4 spin-polarized fermions with linear attraction and Coulomb repulsion in 3D

In the 3D continuum (ħ = 1), 4 spin-polarized fermions have H = Σ pᵢ²/2 + Σ (1/(4rᵢⱼ) + rᵢⱼ), with 6 pairs. Bound the lowest energy E at zero total momentum.

Final and intermediate bounds are rounded outwards (lower ones down, upper ones up), with their coefficients rounded in the safe direction. Gaps come from the printed numbers.

1. Hall and Post's identity. At zero total momentum Σ pᵢ² = Σ (pᵢ − pⱼ)²/4, so H is 1/2 of a sum over pairs of h = −∇² + 1/(2r) + 2r. All 6 pairs are odd in r.

2. A Coulomb envelope. Positive powers of r are convex in 1/r, so they lie above their tangents, and −∇² − g/r ≥ −g²/(2ℓ + 2)² at angular momentum ℓ.
Touching at r = 1.64, h ≥ −∇² + 6.56 − 4.8792/r ≥ 6.56 − 4.8792²/16 ≥ 5.0720 for odd pairs.
So E ≥ 3·5.0720 = 15.216.

3. Local energies. If φu > 0 and Q = r(h − ε)(φu)/φ ≥ 0, then h ≥ ε at that angular momentum, by Barta's inequality. The polynomial u is the series solution of Q = 0, cut off and rounded down.
Odd pairs are lowest at ℓ = 1.
ε = 5.2, φ = r·exp(−1.5r): Q = −ru″ − (4 − 3r)u′ + (6.5 − 7.45r + 2r²)u.
Then u = 1 + 1.6r gives Q ≥ 0.1 + 7.75r − 9.92r² + 3.2r³ ≥ 0, as 9.92² ≤ 4·7.75·3.2.
ε = 5.36, φ = r·exp(−2.1r): Q = −ru″ − (4 − 4.2r)u′ + (8.9 − 9.77r + 2r²)u.
Then u = 1 + 2.2r + 1.9r² gives Q ≥ 0.1 + 0.05r + 13.3r² − 14.2r³ + 3.8r⁴ ≥ 0, as 14.2² ≤ 4·13.3·3.8.
ε = 5.49, φ = r·exp(−2.4r): Q = −ru″ − (4 − 4.8r)u′ + (10.1 − 11.25r + 2r²)u.
Then u = 1 + 2.52r + 2.62r² + 1.40r³ gives Q ≥ 0.02 + 0.098r + 0.064r² + 9.865r³ − 10.51r⁴ + 2.8r⁵ ≥ 0, as 10.51² ≤ 4·9.865·2.8.
ε = 5.56, φ = r·exp(−2.7r): Q = −ru″ − (4 − 5.4r)u′ + (11.3 − 12.85r + 2r²)u.
Then u = 1 + 2.825r + 3.432r² + 2.308r³ + 0.8935r⁴ gives Q ≥ 0.0075r + 0.00195r² + 0.0008r³ + 6.6023r⁴ − 6.8655r⁵ + 1.787r⁶ ≥ 0, as 6.8655² ≤ 4·6.6023·1.787.
The first polynomial gives E ≥ 3·5.2 = 15.6, and the last E ≥ 3·5.56 = 16.68.

4. A trial state. Fill the unit oscillator's orbitals, labelled by Cartesian quanta: (0,0,0) (1,0,0) (0,1,0) (0,0,1) for all spins parallel. The pair distribution follows from the form factors ⟨a|e^(ik·r)|b⟩, quoted without e^(−x/2), where x = k²/2. Each mode contributes the Laguerre polynomial Lₙ(y) on the diagonal, and the squared modulus (m!/n!)y^(n−m)[Lₘ^(n−m)(y)]² between m < n quanta, with y half the square of that component of k. The squared form factors between different orbitals average to x/3 for (0,0,0)(1,0,0), (0,0,0)(0,1,0), (0,0,0)(0,0,1); x²/15 for (1,0,0)(0,1,0), (1,0,0)(0,0,1), (0,1,0)(0,0,1).
Averaged over directions, the square of the diagonal form factors' sum is 16 − 8x + x².
Exchange removes the sum of all squared moduli, 4 + x².
Halving the rest, Σ⟨e^(ik·rᵢⱼ)⟩ = (6 − 4x)e^(−x). By Fourier transformation, xʲe^(−x) adds to ⟨rˢ⟩ the Gaussian's value times (−s/2)(1 − s/2)…(j − 1 − s/2).
In Σ⟨1/rᵢⱼ⟩ the powers of x count as 1, 1/2 times √(2/π), which gives (6 − 2)·√(2/π) ≤ 3.1916.
In Σ⟨rᵢⱼ⟩ the powers of x count as 1, −1/2 times 2√(2/π), which gives (6 + 2)·2√(2/π) ≤ 12.767.
No particle can lose a quantum, so the centre of mass is in its ground state, and the relative motion has the oscillator energy 3 + 9/2 = 15/2, half of it kinetic.

5. The upper bound. Stretching that state by t gives ⟨H⟩ ≤ 15/(4t²) + 0.7979/t + 12.767t. At t = 0.86, E ≤ 16.978.

Result: 16.68 ≤ E ≤ 16.978. Relative to the trial state's kinetic energy, (15/4)/0.86² ≈ 5.07, the gaps are 34.8% (Coulomb envelope), 27.2% (first polynomial) and 5.9% (last polynomial). The pair's numerical solution, which guided each ε, would give 16.959 (uncertified).

Second case. 4 spin-polarized fermions have H = Σ pᵢ²/2 + Σ (1/(2rᵢⱼ) + rᵢⱼ), with 6 pairs.

1. Hall and Post's identity. At zero total momentum Σ pᵢ² = Σ (pᵢ − pⱼ)²/4, so H is 1/2 of a sum over pairs of h = −∇² + 1/r + 2r. All 6 pairs are odd in r.

2. A Coulomb envelope.
Touching at r = 1.7, h ≥ −∇² + 6.8 − 4.78/r ≥ 6.8 − 4.78²/16 ≥ 5.3719 for odd pairs.
So E ≥ 3·5.3719 ≥ 16.115.

3. Local energies.
Odd pairs are lowest at ℓ = 1.
ε = 5.5, φ = r·exp(−1.5r): Q = −ru″ − (4 − 3r)u′ + (7 − 7.75r + 2r²)u.
Then u = 1 + 1.7r gives Q ≥ 0.2 + 9.25r − 11.2r² + 3.4r³ ≥ 0, as 11.2² ≤ 4·9.25·3.4.
ε = 5.70, φ = r·exp(−2r): Q = −ru″ − (4 − 4r)u′ + (9 − 9.7r + 2r²)u.
Then u = 1 + 2.25r + 1.955r² gives Q ≥ 13.41r² − 14.464r³ + 3.91r⁴ ≥ 0, as 14.464² ≤ 4·13.41·3.91.
ε = 5.85, φ = r·exp(−2.6r): Q = −ru″ − (4 − 5.2r)u′ + (11.4 − 12.61r + 2r²)u.
Then u = 1 + 2.85r + 3.47r² + 2.317r³ + 0.8750r⁴ gives Q ≥ 0.0015r² + 0.0023r³ + 5.8976r⁴ − 6.3998r⁵ + 1.75r⁶ ≥ 0, as 6.3998² ≤ 4·5.8976·1.75.
ε = 5.92, φ = r·exp(−3.2r): Q = −ru″ − (4 − 6.4r)u′ + (13.8 − 16.16r + 2r²)u.
Then u = 1 + 3.45r + 5.353r² + 4.924r³ + 2.960r⁴ + 1.193r⁵ + 0.3084r⁶ gives Q ≥ 0.0058r² + 0.00752r³ + 0.03816r⁴ + 0.0002r⁵ + 2.7396r⁶ − 2.5978r⁷ + 0.6168r⁸ ≥ 0, as 2.5978² ≤ 4·2.7396·0.6168.
The first polynomial gives E ≥ 3·5.5 = 16.5, and the last E ≥ 3·5.92 = 17.76.

4. A trial state. As in the last case.

5. The upper bound. Stretching that state by t gives ⟨H⟩ ≤ 15/(4t²) + 1.5958/t + 12.767t. At t = 0.89, E ≤ 17.890.

Result: 17.76 ≤ E ≤ 17.890. Relative to the trial state's kinetic energy, (15/4)/0.89² ≈ 4.73, the gaps are 37.5% (Coulomb envelope), 29.4% (first polynomial) and 2.7% (last polynomial). The pair's numerical solution would give 17.879 (uncertified).